Two strictly correlated electrons in a triple dot

In the continuous plane, the density ρ is a sum of normalized Gaussians ∝ exp(−a|r − R|²) with centres R on the z axis: weight 1 with a = 1 at z = 0, weight 0.5 with a = 0.5 at z = 1.5 and weight 0.5 with a = 0.5 at z = 5.5. At distance d the two electrons repel with 1/d. V is the least mean repulsion of any plan, a joint distribution of their positions with density ρ.

Bounds on V are rounded outwards (lower ones down, upper ones up). Percentages come from the printed numbers.

Let s be the distance from the z axis. Each electron has ⟨z⟩ = 1.75, a variance of 5.81 in z, and ⟨s²⟩ = 0.750. The mean d² is at most about 4(5.81 + 0.750), which would need a fixed centre of mass. As 1/d is falling and convex in d², V ≥ 0.195, which misses by 26% of V (in percentages, the best upper bound below stands for V). Independent electrons would repel by 0.687 (uncertified).

Putting them on opposite sides of the axis keeps ρ and maximizes d² = (z − z′)² + (s + s′)², which leaves a transport problem in the half-plane of (z, s). On a mesh, a plan that pairs cells gives an upper bound. A bilinear Kantorovich potential with u(r) + u(r′) ≤ 1/d everywhere gives V ≥ ∫ρu. Both allow for the curvature of 1/d, at most 2/d³, inside the cells, and for the density beyond the mesh.
cells | V ≥ | V ≤ | gap/V | time
18×6 | 0.233 | 0.269 | 14% | 0.3 s
30×10 | 0.2571 | 0.2650 | 3.0% | 0.5 s
48×16 | 0.26164 | 0.26393 | 0.87% | 3 s
72×24 | 0.26269 | 0.26355 | 0.33% | 29 s
108×36 | 0.26304 | 0.26340 | 0.14% | 290 s

Moving the dots, with their shapes fixed (72×24 cells):
centres | V ≥ | V ≤
0, 0.375, 1.375 | 0.4310 | 0.4327
0, 0.75, 2.75 | 0.3590 | 0.3603
0, 2.25, 8.25 | 0.2087 | 0.2095

The rest is uncertified, from the finest mesh. For an electron at a given z, the table has the density per unit length, the mean number to its left, its partner's mean position and distance, u on and off the axis, and half the Hartree potential on the axis, which an independent partner would give. Only the potentials' slopes are comparable.
z | per length | number to the left | partner's z | distance | u, s = 0 | u, s = 0.7 | ½v_H
−1 | 0.22 | 0.08 | 1.5 | 2.8 | 0.168 | 0.146 | 0.72
0 | 0.63 | 0.53 | 3.8 | 4.4 | 0.246 | 0.239 | 1.13
1 | 0.38 | 1.08 | 2.6 | 4.3 | 0.276 | 0.252 | 0.92
2 | 0.19 | 1.34 | −0.5 | 3.0 | 0.164 | 0.145 | 0.64
3 | 0.07 | 1.47 | −0.3 | 3.6 | 0.064 | 0.055 | 0.48
4 | 0.07 | 1.53 | −0.2 | 4.4 | −0.001 | −0.006 | 0.43
5 | 0.18 | 1.65 | 0.1 | 5.1 | −0.046 | −0.049 | 0.47
6 | 0.18 | 1.85 | 0.5 | 5.7 | −0.081 | −0.083 | 0.44
7 | 0.06 | 1.97 | 0.9 | 6.3 | −0.109 | −0.111 | 0.31

The plan has a correlation coefficient of −0.44 along the axis and −0.76 across it. Its mean d² is 19.3, against the limit of 26.2, and d has mean 4.20 and spread 1.3. With 0.97 electrons below z = 0.75, both lie on one side of it with probability 0.11; the least possible is 0.03, and independence gives 0.50.